A lower bound worked in full for oxalyl fluoride (C₂F₂O₂) with C1–O1 at 2.4 Å, (4e, 4o)

The model geometry is planar C2h, with these bond lengths in Å: C1–F1, C2–F2 1.34; C1–O1, C2–O2 1.18; C1–C2 1.53. Angles: F1–C1–C2 110°, O1–C1–C2 128°. Dihedral: F1–C1–C2–F2 180°. From there C1–O1 is set to 2.4 Å, the pieces moving rigidly. H is the Coulomb Hamiltonian of 4 electrons in the 4 natural orbitals of a ¹A′ CASSCF/6-31G solution, with 21 inner orbitals (18 a′, 3 a″) kept full.

Orbitals (Cs labels; main atomic weights):
1 (a′): σ(C1–O1); O1 2p 52%, C1 2p 28%
2 (a″): π(C1–O1); O1 2p 53%, C1 2p 41%
3 (a″): π*(C1–O1); O1 2p 48%, C1 2p 46%
4 (a′): σ*(C1–O1); O1 2p 48%, C1 2p 29%

With E_pq = Σ_σ a†_pσ a_qσ, and leaving out the constant energy of the nuclei and inner orbitals, H = Σ h_pq E_pq + ½ Σ (pq|rs)(E_pq E_rs − δ_qr E_ps). The integrals below, rounded to whole millihartrees (mEh), define this finite model, whose lower bounds say nothing about the continuum. Those not related to them by permutation symmetry are zero.
h₁₁ = −1800, h₂₂ = −1640, h₃₃ = −1601, h₄₄ = −1701, h₁₄ = 156, h₂₃ = −262
(11|11) = 489, (22|22) = 444, (33|33) = 448, (44|44) = 518, (11|22) = 424, (11|33) = 422, (11|44) = 499, (22|33) = 445, (22|44) = 439, (33|44) = 439
(12|12) = 24, (13|13) = 21, (14|14) = 235, (23|23) = 241, (24|24) = 24, (34|34) = 26
(11|14) = −48, (11|23) = 69, (12|13) = −2, (12|24) = 2, (12|34) = −25, (13|24) = −23, (13|34) = 4, (14|22) = −56, (14|23) = −200, (14|33) = −43, (14|44) = −51, (22|23) = 80, (23|33) = 63, (23|44) = 68, (24|34) = −3

Enclose its lowest singlet energy E by a trial state and a certificate short enough to check.

Energy bounds are rounded outwards (lower ones down, upper ones up), and floors on eigenvalues and the certificate's constant are rounded down. Gaps come from the printed energies.

The determinant Φ with occupations |2200⟩ has E₀ = 2h₁₁ + 2h₂₂ + (11|11) + (22|22) + 4(11|22) − 2(12|12) = −4299. These orthogonal functions have its spin:
E₃₂²Φ/2, with coupling to Φ (23|23) = 241, lies −2h₂₂ + 2h₃₃ − (22|22) + (33|33) − 4(11|22) + 4(11|33) + 2(12|12) − 2(13|13) = 80 above it
E₄₁²Φ/2, with coupling to Φ (14|14) = 235, lies −2h₁₁ + 2h₄₄ − (11|11) + (44|44) − 4(11|22) + 4(22|44) + 2(12|12) − 2(24|24) = 287 above it
E₃₁²E₄₂²Φ/4, with coupling to Φ 0
E₃₁E₄₂Φ, with squared norm 4 and coupling to Φ 4(13|24) − 2(14|23) = 308
On Φ and these, H − E₀ has the lower triangle [0; 241, 80; 235, 0, 287; 0, 235, 241, 365; 308, 450, 450, 308, 28]. The coefficients 1, −1.07, −0.72, 0.49, 0.24 give E ≤ −4299 − 1107.3469/3.1338 ≤ −4652.35. Full CI, which is numerically exact, gives E ≤ −4673.515, so the correlation energy E₀ − E is 374.515 mEh.

On 4 electrons, H is a sum over pairs of K = (h + h′)/3 + v, where h and h′ act on the pair's two electrons and v is their repulsion. A singlet has on average 3 singlet and 3 triplet pairs. Each costs at least K's lowest eigenvalue for its spin (the D condition). The normalized pair 11 has 2×(−1800)/3 + 489 = −711.0, and 12 has (−1800 − 1640)/3 + 424 ± 24. Here are K's blocks, as rounded lower triangles, each with a floor on its eigenvalues that was proved by exact elimination.
Singlet 11, 14, 22, 23, 33, 44: [−711.0; 5.7, −433.0; 24.0, 2.8, −649.3; −2.8, −48.0, −10.4, −394.3; 21.0, 5.7, 241.0, −34.4, −619.3; 235.0, 1.4, 24.0, −4.2, 26.0, −616.0] ≥ −903.6
Singlet 12, 13, 24, 34: [−698.7; −20.3, −690.7; −2.0, −225.0, −650.7; −223.0, 13.0, −22.3, −635.7] ≥ −910.7
Triplet 12, 13, 24, 34: [−746.7; −16.3, −732.7; 6.0, 175.0, −698.7; 177.0, −5.0, −16.3, −687.7] ≥ −911.4
Triplet 14, 23: [−903.0; −2.0, −876.3] ≥ −903.2
So E ≥ −3×910.7 − 3×911.4 = −5466.3, a gap of 212% of the correlation energy.

Holes give the Q condition. The full shell has the Fock elements F₁₁ = −1800 + 489 + 2×424 − 24 + 2×422 − 21 + 2×499 − 235 = 1099, F₂₂ = −1640 + 444 + 2×424 − 24 + 2×445 − 241 + 2×439 − 24 = 1131, F₃₃ = −1601 + 448 + 2×422 − 21 + 2×445 − 241 + 2×439 − 26 = 1171, F₄₄ = −1701 + 518 + 2×499 − 235 + 2×439 − 24 + 2×439 − 26 = 1286, F₁₄ = −147 and F₂₃ = 160, and the energy tr(h + F) = −2055. Its 4 holes have −F for h and the same repulsion, and form 3 singlet and 3 triplet pairs.
Singlet 11, 14, 22, 23, 33, 44: [−243.7; 1.4, −61.0; 24.0, 2.8, −310.0; −2.8, −48.0, 37.7, −81.3; 21.0, 5.7, 241.0, 13.7, −332.7; 235.0, −2.8, 24.0, −4.2, 26.0, −339.3] ≥ −563.4
Singlet 12, 13, 24, 34: [−295.3; 13.7, −313.7; −5.0, −225.0, −342.7; −223.0, 10.0, 11.7, −354.0] ≥ −567.2
Triplet 12, 13, 24, 34: [−343.3; 17.7, −355.7; 9.0, 175.0, −390.7; 177.0, −2.0, 17.7, −406.0] ≥ −566.5
Triplet 14, 23: [−531.0; −2.0, −563.3] ≥ −563.5
So E ≥ −2055 − 3×567.2 − 3×566.5 = −5456.1, a gap of 209%.

Subtracting squares first does better. Let γ_pq = ⟨E_pq⟩ and Γ_pq,rs = Σ_στ ⟨a†_pσ a†_qτ a_sτ a_rσ⟩ = Γ_qp,sr = Γ_rs,pq in a real state, so that ⟨H⟩ = Σ h_pq γ_pq + ½ Σ (pr|qs) Γ_pq,rs. ‖B‖² is ⟨B†B⟩ summed over any spin components, P†_pq = a†_p↑a†_q↓ + a†_q↑a†_p↓ (one term if p = q), and σ_pq = a†_p σ a_q with Pauli's matrices.
s₁ = ‖E₁₄ − 0.71E₂₃ − 0.71E₃₂ + 0.59E₄₁‖² = 0.3481γ₁₁ + 0.5041γ₂₂ + 0.5041γ₃₃ + γ₄₄ + 1.3481Γ₁₄,₄₁ + 1.0082Γ₂₃,₃₂ + 1.18Γ₁₁,₄₄ − 2.2578Γ₁₂,₄₃ − 2.2578Γ₁₃,₄₂ + 1.0082Γ₂₂,₃₃
s₂ = ‖P†₂₃ + 0.86P†₂₂ + 0.67P†₃₃‖² = 3.1885 − 1.7396γ₂₂ − 1.4489γ₃₃ − 3.06γ₂₃ + 0.3698Γ₂₂,₂₂ + Γ₂₃,₂₃ + Γ₂₃,₃₂ + 0.22445Γ₃₃,₃₃ + 1.72Γ₂₂,₂₃ + 0.5762Γ₂₂,₃₃ + 1.34Γ₂₃,₃₃
s₃ = ‖E₁₄ − 0.67E₂₂ + 0.6E₄₁ + 0.94‖² = 0.8836 + 0.36γ₁₁ − 0.8107γ₂₂ + γ₄₄ + 3.008γ₁₄ + 1.36Γ₁₄,₄₁ + 0.4489Γ₂₂,₂₂ + 1.2Γ₁₁,₄₄ − 2.144Γ₁₂,₄₂
s₄ = ‖P†₁₁ + 0.54P†₄₄ + 0.38P†₂₂‖² = 1.436 − γ₁₁ − 0.1444γ₂₂ − 0.2916γ₄₄ + 0.5Γ₁₁,₁₁ + 0.0722Γ₂₂,₂₂ + 0.1458Γ₄₄,₄₄ + 0.38Γ₁₁,₂₂ + 0.54Γ₁₁,₄₄ + 0.2052Γ₂₂,₄₄
s₅ = ‖σ₁₁ − 0.89σ₂₂ − 0.58σ₄₄ + 0.47σ₃₃‖² = 3γ₁₁ + 2.3763γ₂₂ + 0.6627γ₃₃ + 1.0092γ₄₄ − 3Γ₁₁,₁₁ + 1.78Γ₁₂,₁₂ + 3.56Γ₁₂,₂₁ − 0.94Γ₁₃,₁₃ − 1.88Γ₁₃,₃₁ + 1.16Γ₁₄,₁₄ + 2.32Γ₁₄,₄₁ − 2.3763Γ₂₂,₂₂ + 0.8366Γ₂₃,₂₃ + 1.6732Γ₂₃,₃₂ − 1.0324Γ₂₄,₂₄ − 2.0648Γ₂₄,₄₂ − 0.6627Γ₃₃,₃₃ + 0.5452Γ₃₄,₃₄ + 1.0904Γ₃₄,₄₃ − 1.0092Γ₄₄,₄₄

In ⟨H⟩ − 156s₁ − 29.8s₂ − 10s₃ − 30.6s₄ − 2.2s₅, these coefficients change:
constant: −3.1885×29.8 − 0.8836×10 − 1.436×30.6 ≥ −147.8
γ₁₁: −1800 − 0.3481×156 − 0.36×10 + 30.6 − 3×2.2 ≈ −1833.9
γ₂₂: −1640 − 0.5041×156 + 1.7396×29.8 + 0.8107×10 + 0.1444×30.6 − 2.3763×2.2 ≈ −1659.5
γ₃₃: −1601 − 0.5041×156 + 1.4489×29.8 − 0.6627×2.2 ≈ −1637.92
γ₄₄: −1701 − 156 − 10 + 0.2916×30.6 − 1.0092×2.2 ≈ −1860.3
γ₁₄: 312 − 3.008×10 = 281.92
γ₂₃: −524 + 3.06×29.8 ≈ −432.81
Γ₁₁,₁₁: 244.5 − 0.5×30.6 + 3×2.2 = 235.8
Γ₁₂,₁₂: 424 − 1.78×2.2 ≈ 420.08
Γ₁₂,₂₁: 24 − 3.56×2.2 ≈ 16.17
Γ₁₃,₁₃: 422 + 0.94×2.2 ≈ 424.07
Γ₁₃,₃₁: 21 + 1.88×2.2 ≈ 25.14
Γ₁₄,₁₄: 499 − 1.16×2.2 ≈ 496.45
Γ₁₄,₄₁: 235 − 1.3481×156 − 1.36×10 − 2.32×2.2 ≈ 5.99
Γ₂₂,₂₂: 222 − 0.3698×29.8 − 0.4489×10 − 0.0722×30.6 + 2.3763×2.2 ≈ 209.51
Γ₂₃,₂₃: 445 − 29.8 − 0.8366×2.2 ≈ 413.36
Γ₂₃,₃₂: 241 − 1.0082×156 − 29.8 − 1.6732×2.2 ≈ 50.24
Γ₂₄,₂₄: 439 + 1.0324×2.2 ≈ 441.27
Γ₂₄,₄₂: 24 + 2.0648×2.2 ≈ 28.54
Γ₃₃,₃₃: 224 − 0.22445×29.8 + 0.6627×2.2 ≈ 218.77
Γ₃₄,₃₄: 439 − 0.5452×2.2 ≈ 437.8
Γ₃₄,₄₃: 26 − 1.0904×2.2 ≈ 23.6
Γ₄₄,₄₄: 259 − 0.1458×30.6 + 1.0092×2.2 ≈ 256.76
Γ₁₁,₂₂: 24 − 0.38×30.6 ≈ 12.37
Γ₁₁,₄₄: 235 − 1.18×156 − 1.2×10 − 0.54×30.6 ≈ 22.4
Γ₁₂,₄₂: −112 + 2.144×10 = −90.56
Γ₁₂,₄₃: −400 + 2.2578×156 ≈ −47.78
Γ₁₃,₄₂: −400 + 2.2578×156 ≈ −47.78
Γ₂₂,₂₃: 160 − 1.72×29.8 ≈ 108.74
Γ₂₂,₃₃: 241 − 1.0082×156 − 0.5762×29.8 ≈ 66.55
Γ₂₂,₄₄: 24 − 0.2052×30.6 ≈ 17.72
Γ₂₃,₃₃: 126 − 1.34×29.8 ≈ 86.07
Sharing each, unrounded, among its equal moments gives new integrals, and a new K.
Singlet 11, 14, 22, 23, 33, 44: [−751.00; −1.43, −728.96; 12.37, 2.83, −687.32; −2.83, −48.00, −25.12, −635.54; 21.00, 5.66, 66.55, −41.16, −654.41; 22.40, −5.68, 17.72, −4.24, 26.00, −726.68] ≥ −764.86
Singlet 12, 13, 24, 34: [−728.22; −5.14, −708.07; 3.71, −48.89, −703.45; −46.89, 7.99, −7.14, −704.67] ≥ −764.84
Triplet 12, 13, 24, 34: [−760.55; −1.14, −758.34; 0.29, −1.11, −760.54; 0.89, 0.01, −1.14, −751.87] ≥ −761.16
Triplet 14, 23: [−740.94; −2.00, −736.02] ≥ −741.66
So E ≥ −147.8 − 3×764.86 − 3×761.16 = −4725.86, a gap of 14%, and with the short trial state −4725.86 ≤ E ≤ −4652.35.

What each square buys, with the weights optimized afresh each time:
square | E ≥ with those up to it | E ≥ with all but it
s₁ | −4790.9 | −5405
s₂ | −4765.2 | −4771.1
s₃ | −4744.3 | −4740.3
s₄ | −4738.3 | −4738.8
s₅ | −4725.6 | −4738.3

A semidefinite program over all squares of aa, a†a† and a†a (DQG) certifies −4677.20 (a gap of 0.98%, in 0.02 s). Adding T1 and T2′, the sums of two squares of cubic operators whose three-electron terms cancel, gives −4673.712 (a gap of 0.053%, in 0.06 s).